Particular solutions in a convex pentagon

The vertices are A(0, 0), B(4, 0), C(4, 4), D(1, 4) and E(0, 2), anticlockwise. Enclose the lowest eigenvalues of the continuum −∇² with hard walls.

Bounds are rounded outwards (lower ones down, upper ones up), and the relative error ε is rounded up.

In polar coordinates about a corner, with θ = 0 on the next side and continuous across the polygon, write [ν] = J_ν(1.14r) sin νθ. If ν is a multiple of 180°/angle, this vanishes on both adjacent sides. The sum u of the terms below solves −∇²u = 1.14²u exactly, and is fitted to be small on the walls. Every fit starts from an accurate finite-element estimate of the level.

corner | angle | terms | r, θ at (2, 2) | value there
A | 90° | −4.24[2] − 1.22[4] | 2.828, 45.0° | −2.0456
B | 90° | 0.51[2] − 0.03[4] | 2.828, 45.0° | 0.2460
C | 90° | 3.22[2] − 0.16[4] | 2.828, 45.0° | 1.5535
D | 116.57° | 0.39[1.544] + 2.3[3.088] + 1.65[4.633] | 2.236, 53.1° | 0.2794
E | 153.43° | 0.83[1.173] − 1.4[2.346] − 4.24[3.519] | 2.000, 90.0° | 0.9596

side | u at its midpoint, corner by corner | proved bound on its size along the side
AB | 0.0936 + 0.6929 − 0.7835 = 0.0030 | 0.0052
BC | −0.5065 − 0.7720 + 1.2795 = 0.0010 | 0.017
CD | 0.687 + 0.019 − 0.714 = −0.008 | 0.027
DE | −0.4868 − 0.0166 + 0.5089 = 0.0055 | 0.018
EA | 0.0453 − 0.5701 + 0.5343 = 0.0095 | 0.012

On the disc of radius 1.75 about (2, 2), the angular mean of u is 0.993 J₀(1.14r), whose square integrates to 0.993²π×1.75²(J₀² + J₁²), with J₀ = 0.227 and J₁ = 0.577 at the rim. So ‖u‖ ≥ 1.90. Then ε = (wall maximum)√area/‖u‖ ≤ 0.027√15/1.90 ≤ 0.056, and Moler–Payne puts a level between 1.14²/(1 ± ε), in [1.23, 1.38]. It is λ₁, since finite elements prove λ₂ ≥ 3.07. Longer sums, with the wavenumber refitted, give:

terms | relative error ε | lower | upper | time
16 | 0.0061 | 1.297 | 1.314 | 0.1 s
24 | 6.3×10⁻⁵ | 1.30525 | 1.30543 | 0.2 s
32 | 3.3×10⁻⁶ | 1.3053354 | 1.3053441 | 0.2 s
40 | 1.8×10⁻⁷ | 1.30533949 | 1.30533997 | 0.2 s

With one corner left out and all 32 terms placed at the others, ε is 0.016 without E (ν = 1.173), 0.0065 without D (ν = 1.544), 0.00011 without B (ν = 2), 3.3×10⁻⁵ without A (ν = 2) and 1.3×10⁻⁶ without C (ν = 2).

Higher levels are enclosed in the same way, and numbered by finite-element bounds on their neighbours.

level | the one before ≤ | the next ≥ | ε, 40 terms | enclosure
2 | 1.31 | 3.38 | 4.2×10⁻⁷ | 3.1025487 to 3.1025514
3 | 3.11 | 5.23 | 1.8×10⁻⁶ | 3.416447 to 3.416460
4 | 3.42 | 6.18 | 3.1×10⁻⁶ | 5.292299 to 5.292333